19 free fermions in a floor plan of twelve rectangles

A · · · B C
D · E F G H
I J K L · ·

The lettered columns are 1, 3, 2, 2, 1 and 1 wide, and the rows, from the top, 2, 1 and 1 high. Spinless fermions fill the lowest 19 levels λₙ of the continuum −∇² in their union, which has hard walls. Bound each level and the total energy. How sharp is Yang's inequality?

Bounds are rounded outwards (lower ones down, upper ones up). Gaps and percentages come from the printed bounds.

With area 21, the Li–Yau bound on the sum is 2π×19²/21 ≥ 108.0. Cutting the region into rectangles, and freeing each side that isn't entirely wall, lowers every level. A rectangle's levels are π² times the sum of (half-waves/length)² along x and y:

piece | size | hard on | levels/π²
AD | 1×3 | left, right, top | 1 + (1/6)² = 37/36; 1 + (1/2)² = 5/4; too high: 1 + (5/6)² = 61/36
BCGH | 2×3 | right, bottom, top | (1/4)² + (1/3)² = 25/144; (1/4)² + (2/3)² = 73/144; (3/4)² + (1/3)² = 97/144; (3/4)² + (2/3)² = 145/144; (1/4)² + 1 = 17/16; too high: (3/4)² + 1 = 25/16
EFKL | 4×2 | bottom, top | 0 + (1/2)² = 1/4; (1/4)² + (1/2)² = 5/16; (1/2)² + (1/2)² = 1/2; (3/4)² + (1/2)² = 13/16; 0 + 1 = 1; (1/4)² + 1 = 17/16; (1/2)² + 1 = 5/4; 1 + (1/2)² = 5/4; too high: (3/4)² + 1 = 25/16
I | 1×1 | left, bottom | (1/2)² + (1/2)² = 1/2; too high: (1/2)² + (3/2)² = 5/2
J | 3×1 | bottom, top | 0 + 1 = 1; (1/3)² + 1 = 10/9; (2/3)² + 1 = 13/9; too high: 1 + 1 = 2

Hard partitions raise every level:

piece | size | levels/π²
AD | 1×3 | 1 + (1/3)² = 10/9; 1 + (2/3)² = 13/9; 1 + 1 = 2; too high: 1 + (4/3)² = 25/9
BCGH | 2×3 | (1/2)² + (1/3)² = 13/36; (1/2)² + (2/3)² = 25/36; 1 + (1/3)² = 10/9; (1/2)² + 1 = 5/4; 1 + (2/3)² = 13/9; 1 + 1 = 2; too high: (1/2)² + (4/3)² = 73/36
EFKL | 4×2 | (1/4)² + (1/2)² = 5/16; (1/2)² + (1/2)² = 1/2; (3/4)² + (1/2)² = 13/16; (1/4)² + 1 = 17/16; (1/2)² + 1 = 5/4; 1 + (1/2)² = 5/4; (3/4)² + 1 = 25/16; (5/4)² + (1/2)² = 29/16; 1 + 1 = 2; too high: (1/4)² + (3/2)² = 37/16
IJ | 4×1 | (1/4)² + 1 = 17/16; (1/2)² + 1 = 5/4; (3/4)² + 1 = 25/16; 1 + 1 = 2; too high: (5/4)² + 1 = 41/16

Crouzeix–Raviart levels μₙ on triangles of diameter at most h give 1/λₙ ≤ 1/μₙ + (0.1893h)² (Liu). This proves λ₂₅ ≥ 21.7, which lets the Lehmann–Goerisch method turn 24 piecewise polynomial Ritz functions into lower bounds. Level by level, there are four lower bounds and two upper ones:

n | ≥ cut | ≥ enclosing 10×4 box | ≥ Liu | ≥ Lehmann | ≤ Ritz | ≤ partitioned
1 | 1.71 | 0.71 | 3.01 | 3.02586 | 3.02587 | 3.09
2 | 2.46 | 1.01 | 3.45 | 3.47768 | 3.47770 | 3.57
3 | 3.08 | 1.50 | 4.65 | 4.69375 | 4.69378 | 4.94
4 | 4.93 | 2.19 | 6.48 | 6.54743 | 6.54747 | 6.86
5 | 4.93 | 2.56 | 7.33 | 7.41964 | 7.41969 | 8.02
6 | 5.00 | 2.86 | 9.02 | 9.17567 | 9.17576 | 10.49
7 | 6.64 | 3.08 | 9.58 | 9.74806 | 9.74817 | 10.49
8 | 8.01 | 3.35 | 10.29 | 10.43406 | 10.43412 | 10.97
9 | 9.86 | 4.04 | 10.47 | 10.59610 | 10.59615 | 10.97
10 | 9.86 | 4.16 | 10.84 | 10.98549 | 10.98556 | 12.34
11 | 9.93 | 4.93 | 11.28 | 11.43425 | 11.43435 | 12.34
12 | 10.14 | 5.45 | 11.61 | 11.75955 | 11.75962 | 12.34
13 | 10.48 | 5.65 | 12.17 | 12.32986 | 12.33010 | 12.34
14 | 10.48 | 5.94 | 12.88 | 13.04831 | 13.04841 | 14.26
15 | 10.96 | 6.02 | 13.23 | 13.44103 | 13.44123 | 14.26
16 | 12.33 | 6.43 | 13.93 | 14.13256 | 14.13283 | 15.43
17 | 12.33 | 6.93 | 14.84 | 15.04498 | 15.04548 | 15.43
18 | 12.33 | 7.13 | 15.41 | 15.68149 | 15.68245 | 17.89
19 | 14.25 | 7.30 | 17.01 | 17.28780 | 17.28979 | 19.74

Below, bracketing sums the cut and partitioned columns, and the finer Liu row and the last row sum theirs. The other rows are separate runs. Rows with a polynomial degree use Lehmann–Goerisch and Ritz, on meshes that are plain or graded towards the re-entrant corners. Liu's totals are compared with the last upper bound.

method | size | total ≥ | total ≤ | gap/upper | time
bracketing | 5 and 4 pieces | 159 | 216 | 26% | –
Liu, h = 0.56 | 420 edges | 166.4 | – | 17% | 40 ms
Liu, h = 0.14 | 7152 edges | 197.4 | – | 1.4% | 0.7 s
degree 2 | 117 functions | no bound, as Ritz value 24 is 25.61 | 216.2 | – | 7 ms
degree 3 | 289 functions | 191.9 | 201.6 | 4.8% | 30 ms
degree 3, graded | 715 functions | 195.8 | 201.1 | 2.6% | 50 ms
degree 5, graded | 3281 functions | 200.2635 | 200.2686 | 0.0025% | 0.3 s

In the plane, Yang's second inequality limits each level to three times the mean of those before it. For n = 2 to 19, the Ritz values make that at most 9.08, 9.76, 11.2, 13.4, 15.1, 17.2, 18.9, 20.5, 21.8, 22.9, 23.9, 24.9, 25.8, 26.8, 27.7, 28.6, 29.6, 30.5. It comes closest at n = 6, where Lehmann's bound is 61% of the limit.